Borromean windows of AABC and its parts, in hollow wells

Particles move in the three-dimensional continuum at zero total momentum, with H = Σkᵢpᵢ² + gΣxᵢⱼ v(rᵢⱼ), p = −i∇ and v(r) = −r exp(−r). Here k = ħ²/2m is 1 for A, 1/4 for B and 1/2 for C, and x is 0 for AA, 1 for AB, 1.2 for AC and 0.48 for BC. Like particles are bosons. For AAB, AAC, ABC and AABC, numbered as written, bound the critical g above which H has negative spectrum. Which can be bound while none of their parts is?

Bounds are rounded outwards (lower ones down, upper ones up), which can only narrow a proved window. The table's ratios come from the printed bounds, and are also rounded outwards.

Counting nodes at zero energy shows that p² + gv first binds at g₀ ∈ [0.67668, 0.67669]. So a pair binds at g₀(kᵢ + kⱼ)/x, which is in [0.8458, 0.8459] for AB, [0.8458, 0.8459] for AC and [1.0573, 1.0574] for BC.
If the kinetic energy T is at least Σaᵢⱼpᵢⱼ², with each pᵢⱼ conjugate to rᵢⱼ, then H ≥ 0 for g ≤ g₀ min(a/x). The naive shares (kᵢ + kⱼ)/(number of bodies − 1) drop each pair's overall motion, and Hall and Post's (kᵢ + kⱼ)(mᵢ + mⱼ)/Σm do not. Better still, take a simplex with squared edges Dᵢⱼ, put (Dⱼₗ − Dᵢₗ)/2Dᵢⱼ of each spectator's pₗ into pᵢⱼ, match T whenever pᵢ = −pⱼ and the rest vanish, and tune D until a is nearly proportional to x. Shares and their equations are exact rationals, used unrounded, and decimals of a/x are rounded down. In the other direction, a trial state has negative energy above g = ⟨T⟩/⟨−Σxv⟩.

AAB. For AB, the naive a/x = 5/8 gives 0.4229, and Hall and Post's 25/24 gives 0.7048. Edges D₁₂ = 61 and D₁₃ = 34 give p₁₂ = (p₁ − p₂)/2 and p₁₃ = (p₁ − p₃)/2 − (27/68)p₂. Matching needs
a₁₂ + (3721/2312) a₁₃ = 2
(1/4) a₁₂ + (4673/4624) a₁₃ = 5/4
so T = (29/1875) p₁₂² + (2312/1875) (p₁₃² + p₂₃²). Now a/x ≥ 1.233, and nothing binds up to 0.8343. A Gaussian with ⟨r²⟩ ≈ (58.4, 32.5) has ⟨T⟩ ≤ 0.1716 and ⟨Σxv⟩ ≤ −0.1390, so its energy is negative from g = 1.2346.

AAC. For AC, the naive a/x = 5/8 gives 0.4229, and Hall and Post's 15/16 gives 0.6343. Edges D₁₂ = 43 and D₁₃ = 26 give p₁₂ = (p₁ − p₂)/2 and p₁₃ = (p₁ − p₃)/2 − (17/52)p₂. Matching needs
a₁₂ + 1.3676 a₁₃ ≈ 2
(1/4) a₁₂ + 1.0300 a₁₃ ≈ 1.5
so T ≈ 0.01236 p₁₂² + 1.453 (p₁₃² + p₂₃²). Now a/x ≥ 1.211, and nothing binds up to 0.8194. A Gaussian with ⟨r²⟩ ≈ (53.8, 32.5) has ⟨T⟩ ≤ 0.2020 and ⟨Σxv⟩ ≤ −0.1668, so its energy is negative from g = 1.2111.

ABC. For AB, AC and BC, the naive a/x = (5/8, 5/8, 25/32) gives 0.4229, and Hall and Post's (25/28, 15/28, 1.339) gives only 0.3625. Edges D₁₂ = 46, D₁₃ = 52 and D₂₃ = 41 give p₁₂ = (p₁ − p₂)/2 − (11/92)p₃, p₁₃ = (p₁ − p₃)/2 − (5/104)p₂ and p₂₃ = (p₂ − p₃)/2 + (3/41)p₁. Matching needs
a₁₂ + 0.3004 a₁₃ + 0.1822 a₂₃ ≈ 1.25
0.3839 a₁₂ + a₁₃ + 0.3285 a₂₃ ≈ 1.5
0.1447 a₁₂ + 0.2042 a₁₃ + a₂₃ ≈ 0.75
so T ≈ 0.8645 p₁₂² + 1.032 p₁₃² + 0.4141 p₂₃². Now a/x ≥ (0.8645, 0.8600, 0.8626), and nothing binds up to 0.5819. A Gaussian with ⟨r²⟩ ≈ (31.8, 35.3, 28.6) has ⟨T⟩ ≤ 0.1596 and ⟨Σxv⟩ ≤ −0.1854, so its energy is negative from g = 0.8609.

AABC. For AB, AC and BC, the naive a/x = (5/12, 5/12, 25/48) gives 0.2819, and Hall and Post's (25/32, 15/32, 1.171) gives 0.3171. Edges D₁₂ = 176, D₁₃ = 109, D₁₄ = 120 and D₃₄ = 76 give p₁₂ = (p₁ − p₂)/2, p₁₃ = (p₁ − p₃)/2 − (67/218)p₂ − (22/109)p₄, p₁₄ = (p₁ − p₄)/2 − (7/30)p₂ − (11/80)p₃ and p₃₄ = (p₃ − p₄)/2 + (11/152)(p₁ + p₂). Matching needs
a₁₂ + 1.3036 a₁₃ + 1.0756 a₁₄ ≈ 2
(1/4) a₁₂ + 1.0371 a₁₃ + 0.4156 a₁₄ + 0.1829 a₃₄ ≈ 1.25
(1/4) a₁₂ + 0.5037 a₁₃ + 1.0711 a₁₄ + 0.3276 a₃₄ ≈ 1.5
0.1778 a₁₃ + 0.2628 a₁₄ + a₃₄ ≈ 0.75
so T ≈ 0.003259 p₁₂² + 0.7685 (p₁₃² + p₂₃²) + 0.9250 (p₁₄² + p₂₄²) + 0.3702 p₃₄². Now a/x ≥ (0.7685, 0.7708, 0.7713), and nothing binds up to 0.5200. A Gaussian with ⟨r²⟩ ≈ (52.1, 32.6, 35.7, 23.6) has ⟨T⟩ ≤ 0.2581 and ⟨Σxv⟩ ≤ −0.3350, so its energy is negative from g = 0.7705.

Sums of correlated Gaussians (their number and time in brackets) give upper bounds. A cluster also has negative spectrum once any part of it does, which gives the better upper bound 0.8459 for AAB (from AB) and 0.8459 for AAC (from AC). The last column is the critical g relative to the g at which one of the cluster's pairs first binds, so it is at most 1.
cluster | critical g ≥ | ≤, small basis | ≤, large basis | ratio
AAB | 0.8343 | 0.8477 (8, 0.2 s) | 0.8463 (32, 0.9 s) | [0.986, 1.000]
AAC | 0.8194 | 0.8485 (8, 0.1 s) | 0.8463 (32, 1 s) | [0.968, 1.000]
ABC | 0.5819 | 0.7048 (8, 0.1 s) | 0.6967 (32, 0.8 s) | [0.687, 0.824]
AABC | 0.5200 | 0.6440 (10, 0.3 s) | 0.6389 (48, 6.8 s) | [0.614, 0.756]
For AAB no window below the pair's 0.8458 is proved. For AAC no window below the pair's 0.8458 is proved. ABC is bound with no bound part for 0.6967 < g ≤ 0.8458. AABC has negative spectrum before any pair does, but ABC is only excluded up to 0.5819, so which of them binds first is undecided.